Testing whether energies add for a particle on the 4-sphere

(a) A particle on the unit 4-sphere has H = −∇² + V with V = 6 cos θ − cos²θ (ħ²/2m = 1), where θ is the angle from a pole. E₀ is its lowest energy. The ground state has no node, so work among functions of θ alone. Here ∇²ψ = ψ″ + 3ψ′ cot θ, with weight sin³θ. With c = cos θ ∈ [−1, 1], V = 6c − c². Let e₁ and e₂ be the corresponding energies with V replaced by V₁ = 6c and by V₂ = −c². Prove or refute the claim E₀ ≥ e₁ + e₂.
(b) As in (a), with V = 10 cos θ − cos²θ (which becomes 10c − c²) and V₁ = 10c.

Bounds are rounded outwards (lower ones down, upper ones up). Percentages and bounds on e₁ + e₂ come from the rounded numbers as printed.

(a) Adding the two Hamiltonians counts the kinetic energy twice, so the claim is not automatic. For real W(θ), integrating ‖ψ′ + Wψ‖² by parts gives H = A†A + U, with A = d/dθ + W and U = V + div W − W², where div W = W′ + 3W cot θ. As A†A ≥ 0, H ≥ inf U, and a number lies under U if the difference can be written with no negative term.

For V₁. With W = (bc + a) sin θ, U = b²c⁴ + 2abc³ + (a² − b² + 5b)c² + (−2ab + 4a + 6)c − a² − b, and inf U is largest near a = −1.31 and b = −0.193. For W = (−3c/16 − 13/10) sin θ,
  div W = −15c²/16 − 26c/5 + 3/16 and W² = −9c⁴/256 − 39c³/80 − 10591c²/6400 + 39c/80 + 169/100
  U = 9c⁴/256 + 39c³/80 + 4591c²/6400 + 5c/16 − 601/400
  U + 31/20 = (c + 1)[(2809/7600)(c + 19/53)² + c²(9c/256 + 10061/121600)] ≥ 0
so e₁ ≥ −31/20 = −1.55.

For V₂. With W = ac sin θ, U = a²c⁴ + (−a² + 5a − 1)c² − a, and inf U is largest near a = 0.205. For W = (c/5) sin θ,
  div W = c² − 1/5 and W² = c²/25 − c⁴/25
  U = c⁴/25 − c²/25 − 1/5
  U + 21/100 = c⁴/25 − c²/25 + 1/100 = (1/25)(c² − 1/2)² ≥ 0
so e₂ ≥ −21/100 = −0.21.

For V. Take ψ = 1 − 3c/2 + c², so that ψ′ = (3/2 − 2c) sin θ. Averaging over the normalized measure, ⟨cⁿ⁺²⟩/⟨cⁿ⟩ = (n + 1)/(n + 5) and odd moments vanish, so ⟨c²⟩ = 1/5, ⟨c⁴⟩ = 3/35 and ⟨c⁶⟩ = 1/21. Then
  norm = ⟨c⁴ − 3c³ + 17c²/4 − 3c + 1⟩ = 3/35 + 17/20 + 1 = 271/140
  kinetic = ⟨−4c⁴ + 6c³ + 7c²/4 − 6c + 9/4⟩ = −12/35 + 7/20 + 9/4 = 79/35
  potential = ⟨−c⁶ + 9c⁵ − 89c⁴/4 + 57c³/2 − 19c² + 6c⟩ = −1/21 − 267/140 − 19/5 = −2417/420
and E₀ ≤ (79/35 − 2417/420)/(271/140) = −1469/813 < −1.806.

So E₀ ≤ −1.806 < −1.760 ≤ e₁ + e₂, and the claim is false. Numerically (uncertified) e₁ ≈ −1.5105, e₂ ≈ −0.2047 and E₀ ≈ −1.8284, so the sum is off by 2.2% of the zero-point energy (5.17).

(b) For V₁. With W = (kc² + bc + a) sin θ, U = k²c⁶ + 2bkc⁵ + (2ak + b² − k²)c⁴ + (2ab − 2bk + 6k)c³ + (a² − 2ak − b² + 5b)c² + (−2ab + 4a − 2k + 10)c − a² − b, and inf U is largest near a = −2.01, b = −0.525 and k = −0.135. For W = (−c²/8 − c/2 − 2) sin θ,
  div W = −3c³/4 − 5c²/2 − 31c/4 + 1/2 and W² = −c⁶/64 − c⁵/8 − 47c⁴/64 − 15c³/8 − 13c²/4 + 2c + 4
  U = c⁶/64 + c⁵/8 + 47c⁴/64 + 9c³/8 + 3c²/4 + c/4 − 7/2
  U + 71/20 = (c + 1/2)²[(c + 1/2)²[(1/64)(c + 3)² + 965/2944] + (81/1472)(c − 5/36)²] + (13c/1024 + 419/20480) ≥ 0
so e₁ ≥ −71/20 = −3.55.

For V₂. With W = ac sin θ, U = a²c⁴ + (−a² + 5a − 1)c² − a, and inf U is largest near a = 0.205. For W = (c/5) sin θ,
  div W = c² − 1/5 and W² = c²/25 − c⁴/25
  U = c⁴/25 − c²/25 − 1/5
  U + 21/100 = c⁴/25 − c²/25 + 1/100 = (1/25)(c² − 1/2)² ≥ 0
so e₂ ≥ −21/100 = −0.21.

For V. Take ψ = 1 − 5c/2 + 2c², so that ψ′ = (5/2 − 4c) sin θ. Averaging over the normalized measure, ⟨cⁿ⁺²⟩/⟨cⁿ⟩ = (n + 1)/(n + 5) and odd moments vanish, so ⟨c²⟩ = 1/5, ⟨c⁴⟩ = 3/35 and ⟨c⁶⟩ = 1/21. Then
  norm = ⟨4c⁴ − 10c³ + 41c²/4 − 5c + 1⟩ = 12/35 + 41/20 + 1 = 95/28
  kinetic = ⟨−16c⁴ + 20c³ + 39c²/4 − 20c + 25/4⟩ = −48/35 + 39/20 + 25/4 = 239/35
  potential = ⟨−4c⁶ + 50c⁵ − 441c⁴/4 + 215c³/2 − 51c² + 10c⟩ = −4/21 − 189/20 − 51/5 = −8333/420
and E₀ ≤ (239/35 − 8333/420)/(95/28) = −1093/285 < −3.835.

So E₀ ≤ −3.835 < −3.760 ≤ e₁ + e₂, and the claim is false. Numerically (uncertified) e₁ ≈ −3.5234, e₂ ≈ −0.2047 and E₀ ≈ −3.9209, so the sum is off by 2.7% of the zero-point energy (7.08).